Exactly solvable pieces for the spin-5/2 Heisenberg model on a modulated pyrochlore lattice, J = (1, 3/4, 1/3, 2/3)

Spins 5/2 sit on an infinite pyrochlore lattice with a periodic pattern of couplings. Its 3D cell has eight sites (A1 to A4, B1 to B4), and B2(0,0,−1) is B2 shifted by (0,0,−1) cells. Each cell's 24 bonds form four symmetry classes:
class 1, J₁ = 1: A1–B2(0,0,−1), A1–B4, A2–B1, A2–B3(−1,1,−1), A3–B2, A3–B4(0,−1,0), A4–B1(1,0,0), A4–B3 (making chains)
class 2, J₂ = 3/4: A1–A2, A1–A2(1,0,0), A3–A4, A3–A4(−1,0,0) (making chains)
class 3, J₃ = 1/3: A1–B1, A1–B3(0,1,−1), A2–B2(−1,0,−1), A2–B4, A3–B1, A3–B3, A4–B2, A4–B4(1,−1,0) (making chains)
class 4, J₄ = 2/3: B1–B4, B1–B4(0,−1,0), B2–B3, B2–B3(0,1,0) (making chains)
H = Σ J Sᵢ·Sⱼ counts each bond once, with ħ = 1. Bound the ground-state energy per site, e.

Decimal bounds are rounded outwards (lower ones down, upper ones up). Gaps and percentages come from the printed numbers.

Let cₖ be the mean of ⟨S·S⟩ over class k. The classes have 1, 1/2, 1 and 1/2 bonds per site, so e = c₁ + (3/8)c₂ + (1/3)c₃ + (1/3)c₄. An operator inequality on a small piece, averaged over its symmetry copies, constrains c₁, c₂, c₃ and c₄ in any state. Minimizing e under such constraints gives a lower bound. A piece's sites are numbered as listed, and a sum of spins shares its letter with its quantum number.

Single bonds allow −35/4 ≤ c₁, c₂, c₃, c₄ ≤ 25/4, so e ≥ −1715/96, with the optimum c = (−35/4, −35/4, −35/4, −35/4).

Stars.
(a) On the four-arm star {A1, A2, B4, A2(1,0,0), B2(0,0,−1)}, K = S₂+S₃+S₄+S₅ and T = S₁+K give S₁·K = (1/2)T(T+1) − (1/2)K(K+1) − 35/8, with minimum −55/2 at (K, T) = (10, 15/2) (next −25 at (9, 13/2), then −45/2 at (8, 11/2)). Its bonds 1–3, 1–5 (class 1) and 1–2, 1–4 (class 2) give 2c₁ + 2c₂ ≥ −55/2, which the last optimum's −35 violates.
(b) The four-arm star {A1, B1, B4, B2(0,0,−1), B3(0,1,−1)} has the levels of (a). Its bonds 1–3, 1–4 (class 1) and 1–2, 1–5 (class 3) give 2c₁ + 2c₃ ≥ −55/2, which the last optimum's −35 violates.
(c) The four-arm star {B1, A2, B4, A4(−1,0,0), B4(0,−1,0)} has the levels of (a). Its bonds 1–2, 1–4 (class 1) and 1–3, 1–5 (class 4) give 2c₁ + 2c₄ ≥ −55/2, which the last optimum's −35 violates.
(d) On the six-arm star {A1, A2, B1, B4, A2(1,0,0), B2(0,0,−1), B3(0,1,−1)}, K = S₂+…+S₇ and T = S₁+K give S₁·K = (1/2)T(T+1) − (1/2)K(K+1) − 35/8, with minimum −40 at (K, T) = (15, 25/2) (next −75/2 at (14, 23/2), then −35 at (13, 21/2)). Its bonds 1–4, 1–6 (class 1), 1–2, 1–5 (class 2) and 1–3, 1–7 (class 3) give 2c₁ + 2c₂ + 2c₃ ≥ −40, which the last optimum's −105/2 violates.
By (a), (b), (c) and (d), e = (1/6)(2c₁ + 2c₂) + (7/48)(2c₁ + 2c₃) + (1/6)(2c₁ + 2c₄) + (1/48)(2c₁ + 2c₂ + 2c₃) ≥ −55/12 − 385/96 − 55/12 − 5/6 = −1345/96, now at c = (−15/2, −25/4, −25/4, −25/4).

Simplices.
(e) On the tetrahedron {A1, A2, B1, B4}, T = S₁+S₂+S₃+S₄ gives S₁·S₂ + S₁·S₃ + S₁·S₄ + S₂·S₃ + S₂·S₄ + S₃·S₄ = (1/2)T(T+1) − 35/2, with minimum −35/2 at T = 0 (next −33/2 at 1, then −29/2 at 2). Its bonds 1–4, 2–3 (class 1), 1–2 (class 2), 1–3, 2–4 (class 3) and 3–4 (class 4) give 2c₁ + c₂ + 2c₃ + c₄ ≥ −35/2, which the last optimum's −40 violates.
The new optimum also rests on a piece of an earlier kind.
(f) On the two-arm star {A1, B4, B2(0,0,−1)}, K = S₂+S₃ and T = S₁+K give S₁·K = (1/2)T(T+1) − (1/2)K(K+1) − 35/8, with minimum −15 at (K, T) = (5, 5/2) (next −25/2 at (4, 3/2), then −23/2 at (5, 7/2)). Its two bonds of class 1 give 2c₁ ≥ −15, which the last optimum's −15 just meets.
By (f), (a), (c) and (e), e = (7/48)(2c₁) + (5/48)(2c₁ + 2c₂) + (1/12)(2c₁ + 2c₄) + (1/6)(2c₁ + c₂ + 2c₃ + c₄) ≥ −35/16 − 275/96 − 55/24 − 35/12 = −985/96, now at c = (−15/2, −25/4, 5, −25/4).

Complete multipartite pieces gain nothing, as c = (−15/2, −25/4, 5, −25/4) still satisfies all 3 inequalities kept for these pieces, which aren't listed here.

Pieces with weighted inner bonds.
(g) On the tailed triangle {B1, A4(−1,0,0), A2, B4}, K = S₃+S₄, L = S₂+K and T = S₁+L give 2S₁·L + S₃·S₄ = T(T+1) − L(L+1) + (1/2)K(K+1) − 35/2, with minimum −145/4 at (K, L, T) = (4, 13/2, 4) and (5, 15/2, 5) (next −141/4 at (3, 11/2, 3)). Its bonds 1–2, 1–3 (class 1), 3–4 (class 3) and 1–4 (class 4), counted with their weights, give 4c₁ + c₃ + 2c₄ ≥ −145/4, which the last optimum's −75/2 violates.
(h) On the bow tie {A1, A2, B4, A2(1,0,0), B2(0,0,−1)}, K = S₂+S₃, L = S₄+S₅, M = K+L and T = S₁+M give 2S₁·M + S₄·S₅ + S₂·S₃ = T(T+1) − M(M+1) + (1/2)L(L+1) + (1/2)K(K+1) − 105/4, with minimum −85/2 at (K, L, M, T) = (4, 4, 8, 11/2), (4, 5, 9, 13/2) and (5, 5, 10, 15/2) (next −83/2 at (3, 4, 7, 9/2) and (3, 5, 8, 11/2)), up to swapping like groups of sites. Its bonds 1–3, 1–5 (class 1), 1–2, 1–4 (class 2) and 2–3, 4–5 (class 3), counted with their weights, give 4c₁ + 4c₂ + 2c₃ ≥ −85/2, which the last optimum's −45 violates.
By (c), (g) and (h), e = (1/48)(2c₁ + 2c₄) + (7/48)(4c₁ + c₃ + 2c₄) + (3/32)(4c₁ + 4c₂ + 2c₃) ≥ −55/96 − 1015/192 − 255/64 = −315/32, now at c = (−15/2, −25/4, 25/4, −25/4).

Trial states give upper bounds.
Put A2, A4, B2 and B4 down and A1, A3, B1 and B3 up in every cell. Then 8 of 8, 4 of 4, 0 of 8 and 4 of 4 bonds are antiparallel, so c = (−25/4, −25/4, 25/4, −25/4) and e ≤ −275/32 = −8.59375.
On each antiparallel bond, with i up and j down, now apply exp(−2iθ SˣᵢSʸⱼ), and write s = sin θ, u = cos θ. These gates commute, and a partner of spin S shortens a site's mean spin by u^(2S). Summing 2S over a site's partners gives m = 20. With g = uᵐ⁻¹, a gated bond's ⟨S·S⟩ is multiplied by gᵢgⱼ + s(gᵢ + gⱼ), and any other's by u^(2S) for each partner that its ends don't share:
  c₁ = −(25/4)u³⁸ − (25/2)su¹⁹
  c₂ = −(25/4)u³⁸ − (25/2)su¹⁹
  c₃ = (25/4)u²⁰
  c₄ = −(25/4)u³⁸ − (25/2)su¹⁹
At s = 0.06, c ≈ (−6.5608, −6.5608, 6.0286, −6.5608) and e ≤ −9.1985.

Each row keeps the pieces above it, except in the last column. Gaps run from the exact fractions above to the −9.1985 of the gated state, relative to its magnitude.
pieces added | inequalities kept for these pieces (the strongest for each left side) | e ≥ | gap | e ≥ from these and single bonds
single bonds | 8 | −17.8646 | 94% | −17.8646
stars | 27 | −14.0105 | 52% | −14.0105
simplices | 3 | −10.2605 | 12% | −11.1980
complete multipartite pieces | 3 | −10.2605 | 12% | −15.3646
pieces with weighted inner bonds | 843 | −9.8438 | 7.0% | −9.8438
The last column also rests on:
  2c₁ + 2c₃ ≥ −30, from equal weights on the square {A1, A2, B1, B4} (opposite corners first)
  2c₁ + c₂ + c₄ ≥ −30, from equal weights on the square {A1, B1, A2, B4} (opposite corners first)
  4c₁ + 2c₃ + 4c₄ ≥ −85/2, from weights 2 (1–2, 1–3, 1–4, 1–5) and 1 (2–3, 4–5) on the bow tie {B1, A2, B4, A4(−1,0,0), B4(0,−1,0)}
  for simplices, e = (1/3)c₁ + (1/24)c₂ + (1/3)(−c₃) + (1/3)(2c₁ + c₂ + 2c₃ + c₄) ≥ −35/12 − 35/96 − 25/12 − 35/6 = −1075/96
  for complete multipartite pieces, e = (1/24)c₂ + (1/6)(2c₁ + 2c₃) + (1/3)(2c₁ + c₂ + c₄) ≥ −35/96 − 5 − 10 = −1475/96
  for pieces with weighted inner bonds, e = (1/48)(−c₃) + (7/48)(4c₁ + c₃ + 2c₄) + (3/32)(4c₁ + 4c₂ + 2c₃) + (1/96)(4c₁ + 2c₃ + 4c₄) ≥ −25/192 − 1015/192 − 255/64 − 85/192 = −315/32
Of the inequalities kept in all rows together, 865 aren't printed above, as no bound in the table needs them.

So −9.8438 ≤ e ≤ −9.1985. The gated state leaves slack 1.2568 in (c), 2.9138 in (g) and 2.0708 in (h). Multiplied by 1/48, 7/48 and 3/32, that is 4%, 66% and 30% of the gap of 0.6453. With e ≤ −9.1985, single bonds and the lettered inequalities force −7.500 ≤ c₁ ≤ −4.698; −8.463 ≤ c₂ ≤ −2.752; c₃ ≥ 2.075; c₄ ≤ −2.487.

Varying J₂ alone also uses:
  2c₁ + 4c₂ + c₃ ≥ −145/4, from weights 2 (1–2, 1–3, 1–4) and 1 (3–4) on the tailed triangle {A1, A2(1,0,0), A2, B4}
  16c₁ + 5c₃ + 8c₄ ≥ −575/4, from weights 8 (1–2, 1–3, 1–4) and 5 (3–4) on the tailed triangle {B1, A4(−1,0,0), A2, B4}
  19c₁ + 5c₂ + 12c₃ + 7c₄ ≥ −595/4, from weights 7 (1–2, 1–3, 1–4, 1–5) and 5 (3–4, 3–5, 4–5) on the 5-site piece {B1, A4(−1,0,0), A1, A2, B4}
  23c₁ + 5c₂ + 14c₃ + 9c₄ ≥ −735/4, from weights 9 (1–2, 1–3, 1–4, 1–5) and 5 (3–4, 3–5, 4–5) on the 5-site piece {B1, A4(−1,0,0), A1, A2, B4}
  18c₁ + 8c₃ + 8c₄ ≥ −315/2, from weights 5 (4–5, 6–7) and 4 (1–2, 1–3, 1–4, 1–5, 1–6, 1–7) on the 7-site piece {B1, A2, A4(−1,0,0), A1, B4, A3, B4(0,−1,0)}
The bound is then a broken line:
J₂ | optimal c | e ≥
0 to 10/67 | (−15/2, 115/48, 5/12, −155/48) | −135/16 + (115/96)J₂
10/67 to 10/51 | (−15/2, 1, 5/4, −15/4) | −25/3 + (1/2)J₂
10/51 to 2/3 | (−15/2, −275/48, 125/24, −275/48) | −1105/144 − (275/96)J₂
2/3 to 4/3 | (−15/2, −25/4, 25/4, −25/4) | −15/2 − (25/8)J₂
4/3 to 2 | (−25/4, −15/2, 25/4, −15/2) | −20/3 − (15/4)J₂